From DQG towards DQG+T1+T2, one inequality at a time: SiP at 4 Å, (7e, 7o)

The bond is stretched from 1.98 to 4 Å. H is the Coulomb Hamiltonian of 7 electrons in the 7 natural orbitals of a ²B₁ CASSCF/cc-pVDZ solution, with 11 inner orbitals (7 a₁, 2 b₁, 2 b₂) kept full. This finite model is defined by its integrals in double precision, and its lower bounds say nothing about the continuum.

Orbitals (C2v labels; main atomic weights):
1 (a₁): Si 3sσ
2 (a₁): σ; P 3p 53%, Si 3p 47%
3 (b₂): π; P 3p 51%, Si 3p 49%
4 (b₁): P 3pπ
5 (b₂): π*; Si 3p 51%, P 3p 49%
6 (a₁): σ*; Si 3p 53%, P 3p 47%
7 (b₁): Si 3pπ

The determinant Φ with occupations |2221000⟩ and unpaired spins up lies at −629.3217 hartree. E is H's lowest doublet eigenvalue, in millihartree (mEh) from there, and −E will be called the correlation energy. Starting from the DQG lower bound, how much does each short violated inequality of type T1 or T2 buy?

Energy bounds are rounded outwards (lower ones down, upper ones up). The gaps and percentages that follow come from the printed numbers.

⟨H⟩ is linear in the one- and two-electron density matrices (the moments), so its minimum under conditions that every state obeys is a lower bound, here certified in interval arithmetic. The minimizing moments are called the optimum. With annihilators a, occupations n = a†a and their total N, ⟨B†B⟩ ≥ 0 for any linear combination B of monomials aa (D), a†a† (Q) or a†a (G). For aaa (T1) or a†aa (T2), the three-electron terms cancel in ⟨B†B + BB†⟩ ≥ 0. With S_z = S = 1/2, the sum rules are ⟨X(N↑ − 4)⟩ = ⟨X(N↓ − 3)⟩ = ⟨XS₊⟩ = 0 for X = 1 or a†a.

Full CI (196 ²B₁ functions) gives a state Ψ with the leading weights |2221000⟩ 0.210, |2201200⟩ 0.168, |2111110⟩ 0.136, |2211100⟩ 0.124, |2021020⟩ 0.083, |2001220⟩ 0.073 and occupations 1.959, 1.299, 1.066, 1.000, 0.934, 0.698, 0.044. With such a weight, Φ may lie well above the Hartree–Fock determinant, which would make relative gaps look smaller. Ψ proves E ≤ −249.7503 and is numerically exact, so a lower bound's gap to that is its own slack. DQG gives E ≥ −256.39, a gap of 2.7% of the correlation energy, and DQG+T1+T2 gives E ≥ −249.9068 (0.063%, in 2.4 s). Each step below finds a few monomials that expose a violation in the last optimum, imposes the condition on all their combinations (a small block of its matrix), and minimizes again. Progress is given as a share of the way from DQG to DQG+T1+T2. Moments are uncertified, and those of the DQG optimum include the occupations 1.927, 1.349, 1.087, 1.002, 0.913, 0.647, 0.075.

Step 1. The optimum violates T2 on orbitals 2 [σ], 3 [π], 5 [π*] and 6 [σ*]. Take B₁ = a†₅↑a₆↓a₆↑ and B₂ = a†₃↓a₆↓a₂↓ (braces are anticommutators).
rounded mean of | Ψ | DQG
{B₁†, B₁} = (1−n₅↑)n₆↑n₆↓ + n₅↑(1−n₆↑)(1−n₆↓) = n₅↑ − n₅↑n₆↑ − n₅↑n₆↓ + n₆↑n₆↓ | 0.372 | 0.428
{B₂†, B₂} = n₂↓(1−n₃↓)n₆↓ + (1−n₂↓)n₃↓(1−n₆↓) | 0.143 | 0.059
{B₁†, B₂} = [n₆↓ + (1−n₆↓)]a†₃↓a†₆↑a₅↑a₂↓ = a†₃↓a†₆↑a₅↑a₂↓ | 0.216 | 0.193
In the last column the cross term's size exceeds the Cauchy–Schwarz limit √(0.428×0.059) = 0.159. For B = B₁ − 2B₂, ⟨B†B + BB†⟩ = 0.428 + 4×0.059 − 4×0.193 = −0.108, against 0.080 in Ψ. Then E ≥ −256.38, up by 0.01, and 0.2% of the way.

Step 2. The optimum violates T2 on orbitals 3 [π], 5 [π*] and 7 [Si 3pπ]. Take B₁ = a†₇↓a₇↑a₃↓ and B₂ = a†₇↓a₇↑a₅↓.
rounded mean of | Ψ | after step 1
{B₁†, B₁} = n₃↓n₇↑(1−n₇↓) + (1−n₃↓)(1−n₇↑)n₇↓ = n₇↓ + n₃↓n₇↑ − n₃↓n₇↓ − n₇↑n₇↓ | 0.000 | −0.003
{B₂†, B₂} = n₅↓n₇↑(1−n₇↓) + (1−n₅↓)(1−n₇↑)n₇↓ | 0.000 | −0.005
{B₁†, B₂} = [n₇↑(1−n₇↓) − (1−n₇↑)n₇↓]a†₃↓a₅↓ = (n₇↑ − n₇↓)a†₃↓a₅↓ | 0.000 | 0.021
The last column's −0.005 for B₂ is already impossible, and the cross term makes it worse. For B = B₁ − B₂, ⟨B†B + BB†⟩ = −0.003 − 0.005 − 2×0.021 = −0.050, against 0.000 in Ψ. Then E ≥ −256.37, up by 0.01, and 0.3% of the way.

Step 3. The optimum violates T1 on orbitals 2 [σ], 4 [P 3pπ] and 6 [σ*]. Take B₁ = a₄↓a₂↓a₂↑ and B₂ = a₆↓a₄↑a₂↓.
rounded mean of | Ψ | after step 2
{B₁†, B₁} = n₂↑n₂↓n₄↓ + (1−n₂↑)(1−n₂↓)(1−n₄↓) = 1 − n₂↑ − n₂↓ − n₄↓ + n₂↑n₂↓ + n₂↑n₄↓ + n₂↓n₄↓ | 0.262 | 0.303
{B₂†, B₂} = n₂↓n₄↑n₆↓ + (1−n₂↓)(1−n₄↑)(1−n₆↓) | 0.137 | 0.052
{B₁†, B₂} = −[n₂↓ + (1−n₂↓)]a†₂↑a†₄↓a₆↓a₄↑ = −a†₂↑a†₄↓a₆↓a₄↑ | −0.183 | −0.148
In the last column the cross term's size exceeds the Cauchy–Schwarz limit √(0.303×0.052) = 0.126. For B = B₁ + 2B₂, ⟨B†B + BB†⟩ = 0.303 + 4×0.052 − 4×0.148 = −0.081, against 0.078 in Ψ. Then E ≥ −256.37, with no visible gain.

Step 4. The optimum violates T2 on orbitals 2 [σ], 3 [π], 5 [π*] and 6 [σ*]. Take B₁ = a†₅↓a₆↓a₆↑ and B₂ = a†₃↓a₆↓a₂↑.
rounded mean of | Ψ | after step 3
{B₁†, B₁} = (1−n₅↓)n₆↑n₆↓ + n₅↓(1−n₆↑)(1−n₆↓) = n₅↓ − n₅↓n₆↑ − n₅↓n₆↓ + n₆↑n₆↓ | 0.322 | 0.409
{B₂†, B₂} = n₂↑(1−n₃↓)n₆↓ + (1−n₂↑)n₃↓(1−n₆↓) | 0.044 | 0.010
{B₁†, B₂} = [n₆↓ + (1−n₆↓)]a†₃↓a†₆↑a₅↓a₂↑ = a†₃↓a†₆↑a₅↓a₂↑ | −0.098 | −0.104
In the last column the cross term's size exceeds the Cauchy–Schwarz limit √(0.409×0.010) = 0.064. For B = B₁ + 3B₂, ⟨B†B + BB†⟩ = 0.409 + 9×0.010 − 6×0.104 = −0.125, against 0.130 in Ψ. Then E ≥ −256.36, up by 0.01, and 0.5% of the way.

Step 5. The optimum violates T1 on orbitals 1 [Si 3sσ], 3 [π], 5 [π*] and 7 [Si 3pπ]. Take B₁ = a₇↑a₃↓a₁↓ and B₂ = a₇↓a₅↑a₁↓.
rounded mean of | Ψ | after step 4
{B₁†, B₁} = n₁↓n₃↓n₇↑ + (1−n₁↓)(1−n₃↓)(1−n₇↑) = 1 − n₁↓ − n₃↓ − n₇↑ + n₁↓n₃↓ + n₁↓n₇↑ + n₃↓n₇↑ | 0.001 | 0.009
{B₂†, B₂} = n₁↓n₅↑n₇↓ + (1−n₁↓)(1−n₅↑)(1−n₇↓) | 0.001 | −0.001
{B₁†, B₂} = [n₁↓ + (1−n₁↓)]a†₃↓a†₇↑a₇↓a₅↑ = a†₃↓a†₇↑a₇↓a₅↑ | 0.000 | −0.017
The last column's −0.001 for B₂ is already impossible, and the cross term makes it worse. For B = B₁ + B₂, ⟨B†B + BB†⟩ = 0.009 − 0.001 − 2×0.017 = −0.026, against 0.002 in Ψ. Then E ≥ −256.32, up by 0.04, and 1.1% of the way.

Step 6. The optimum violates T2 on orbitals 1 [Si 3sσ], 3 [π], 5 [π*] and 7 [Si 3pπ]. Take B₁ = a†₅↑a₇↓a₁↓ and B₂ = a†₃↑a₇↓a₁↓.
rounded mean of | Ψ | after step 5
{B₁†, B₁} = n₁↓(1−n₅↑)n₇↓ + (1−n₁↓)n₅↑(1−n₇↓) = n₅↑ − n₁↓n₅↑ + n₁↓n₇↓ − n₅↑n₇↓ | 0.001 | −0.003
{B₂†, B₂} = n₁↓(1−n₃↑)n₇↓ + (1−n₁↓)n₃↑(1−n₇↓) | 0.001 | −0.004
{B₁†, B₂} = −[n₁↓n₇↓ − (1−n₁↓)(1−n₇↓)]a†₃↑a₅↑ = (1 − n₁↓ − n₇↓)a†₃↑a₅↑ | −0.001 | −0.012
The last column's −0.004 for B₂ is already impossible, and the cross term makes it worse. For B = B₁ + B₂, ⟨B†B + BB†⟩ = −0.003 − 0.004 − 2×0.012 = −0.031, against 0.000 in Ψ. Then E ≥ −256.29, up by 0.03, and 1.5% of the way.

Step 7. The optimum violates T1 on orbitals 1 [Si 3sσ], 4 [P 3pπ] and 7 [Si 3pπ]. Take B₁ = a₇↓a₄↑a₁↓ and B₂ = a₇↑a₄↓a₁↓.
rounded mean of | Ψ | after step 6
{B₁†, B₁} = n₁↓n₄↑n₇↓ + (1−n₁↓)(1−n₄↑)(1−n₇↓) = 1 − n₁↓ − n₄↑ − n₇↓ + n₁↓n₄↑ + n₁↓n₇↓ + n₄↑n₇↓ | 0.002 | 0.012
{B₂†, B₂} = n₁↓n₄↓n₇↑ + (1−n₁↓)(1−n₄↓)(1−n₇↑) | 0.000 | −0.004
{B₁†, B₂} = [n₁↓ + (1−n₁↓)]a†₄↑a†₇↓a₇↑a₄↓ = a†₄↑a†₇↓a₇↑a₄↓ | 0.000 | −0.016
The last column's −0.004 for B₂ is already impossible, and the cross term makes it worse. For B = B₁ + B₂, ⟨B†B + BB†⟩ = 0.012 − 0.004 − 2×0.016 = −0.024, against 0.002 in Ψ. Then E ≥ −256.23, up by 0.06, and 2.5% of the way.

Step 8. The optimum violates T2 on orbitals 4 [P 3pπ] and 7 [Si 3pπ]. For B = a†₇↓a₇↑a₄↑, {B†, B} = n₄↑n₇↑(1−n₇↓) + (1−n₄↑)(1−n₇↑)n₇↓ = n₇↓ + n₄↑n₇↑ − n₄↑n₇↓ − n₇↑n₇↓ has the rounded mean 0.000 in Ψ, but −0.014 in that optimum. Then E ≥ −256.20, up by 0.03, and 2.9% of the way.

Some later steps, taken in the same way:
step | type | the block's lowest eigenvalue | E ≥ | of the way | gap over −E
10 | T1 | −0.015 | −256.10 | 4.5% | 2.5%
15 | T2 | −0.017 | −255.59 | 12% | 2.3%
20 | T1 | −0.012 | −255.23 | 18% | 2.2%
30 | T2 | −0.016 | −254.85 | 24% | 2.0%
40 | T2 | −0.013 | −254.47 | 30% | 1.9%

At step 10, withdrawing the block of step 1, 2, 3, 4, 5, 6, 7 or 8 would cost under 0.01, 0.14, under 0.01, under 0.01, 0.21, 0.03, 0.12 or 0.02 mEh. After step 40, the whole matrices still have an eigenvalue of −0.029 in T1 and −0.049 in T2.